Lowest energy at 1 flux quantum per cell in a rectangular lattice with plane group p2mg

A spinless charge in the infinite plane has H = (−i∇ − A)² + V, with

V = −0.1 C₁ + 0.2 C₂ − 0.05 C₃
C₁ = cos y
C₂ = sin x sin y
C₃ = cos 2x

The coordinates are the phases bᵢ·r of the cell's reciprocal basis, so ∇² = ∂x² + 2∂y², with energies in units of ħ²b₁²/2m. Reciprocal vectors G = (h, j) have integer entries, and |G|² = h² + 2j². Lengths are in units of 1/b₁. The field B = curl A is uniform, and B times the cell's area is 2π × 1. Bound the bottom E₀ of the spectrum.

Bounds are rounded outwards (lower ones down, upper ones up) unless marked ≈, and the factors exp(−X/2) and √(1 − exp(−X)) below are rounded up. Percentages come from the printed numbers.

The cell's area is 4π²/√2, so B ≈ 0.225079, and without V the Landau levels are (2n + 1)B. Term by term V ≥ −(0.1×1 + 0.2×1 + 0.05×1) = −0.35, and subdividing the cell proves V ≥ v = −0.176. Hence E₀ ≥ B + v ≥ 0.0490. By the diamagnetic inequality, E₀ is also at least its value with no field, which plane waves put above −0.0061. To mix the two, let K = (−i∇ − A)² ≥ B and write H = 0.9K + (0.1K + V). The bracket is at least the bottom of −0.1∇² + V, which plane waves put above −0.0491. So E₀ ≥ 0.9B − 0.0491 ≥ 0.1534, better than either.

Let P project on the lowest Landau level. It turns a wave exp(iG·r) into exp(−X/2) times a unitary, with X = |G|²/2B. These are the waves of V and V²:

wave | G² | sum of coefficients' sizes ≤ | X | exp(−X/2) ≤
C₁ | 2 | 1 | 4.44 | 0.109
C₂ | 3 | 1 | 6.66 | 0.036
C₃ | 4 | 1 | 8.89 | 0.012
C₄ = cos 2x cos y | 6 | 1 | 13.3 | 0.002
C₅ = cos 2y | 8 | 1 | 17.8 | 0.001
C₆ = sin x sin 2y | 9 | 1 | 20.0 | 0.001
C₇ = sin 3x sin y | 11 | 1 | 24.4 | 0.001
C₈ = cos 2x cos 2y | 12 | 1 | 26.7 | 0.001
C₉ = cos 4x | 16 | 1 | 35.5 | 0.001

So ‖PVP‖ ≤ 0.1×0.109 + 0.2×0.036 + 0.05×0.012 = 0.0187. Each wave leaks out of the level with amplitude √(1 − exp(−X)), so the squared coupling to higher levels is at most (0.1×0.995 + 0.2×1 + 0.05×1)² ≤ 0.1222. It's also at most ‖PV²P‖, and
V² = 0.01625 + 0.01 C₂ − 0.01 C₃ + 0.01 C₄ − 0.005 C₅ − 0.02 C₆ − 0.01 C₇ + 0.01 C₈ + 0.00125 C₉
makes that at most 0.01625 + 0.01×0.036 + 0.01×0.012 + 0.01×0.002 + 0.005×0.001 + 0.02×0.001 + 0.01×0.001 + 0.01×0.001 + 0.00125×0.001 ≤ 0.0168. The two blocks of H are at least B − 0.0187 ≥ 0.20637 and 3B + v ≥ 0.49923. The 2×2 matrix with that diagonal and squared coupling 0.0168 gives E₀ ≥ 0.1572, the best so far. From above, the level's Gaussian state damps each wave by exp(−X). Centred at (0, 0)π, where C₁ ≈ 1.00, C₂ ≈ 0 and C₃ ≈ 1.00, it gives E₀ ≤ 0.2239.

The unitaries for (1, 0) and (0, 1) commute up to exp(±2πi × 1), so they reduce to plain phases exp(iθ₁) and exp(iθ₂). Now let P keep N levels. At each θ, Ritz's method gives an upper bound. Any E < (2N + 1)B + v is a lower one if no eigenvalue falls below it on subtracting [PV²P − (PVP)²]/[(2N + 1)B + v − E] (Schur). The best state's energy is stationary in θ, so a grid of half-spacing δ misses it by at most ½Σ|V(G)|(|h| + |j|)²δ² ≈ 0.550δ², an allowance that the lower bounds include.

N | (2N + 1)B + v | E₀ ≥ | E₀ ≤ | width/(B − E₀) | allowance for θ | time
1 | 0.50 | 0.1629 | 0.2127 | 258% | 0.0019 | 1.4 s
2 | 0.95 | 0.1897 | 0.2127 | 119% | 0.0019 | 1.4 s
4 | 1.85 | 0.2003 | 0.2103 | 52% | 0.0019 | 1.6 s
8 | 3.65 | 0.2034 | 0.2067 | 17% | 0.0019 | 1.1 s
32 | 14.45 | 0.2038 | 0.2057 | 9.8% | 0.0019 | 2.4 s

So 0.2038 ≤ E₀ ≤ 0.2057, and the lattice lowers the energy by between 0.0193 and 0.0213. The table's percentages take B − E₀ as 0.0193. At other fields:

flux quanta | B | E₀ | B − E₀
0 | 0 | [−0.0061, −0.0060] | [0.0060, 0.0061]
1 | 0.225079 | [0.2038, 0.2057] | [0.0193, 0.0213]
2 | 0.45016 | [0.3915, 0.3917] | [0.0584, 0.0587]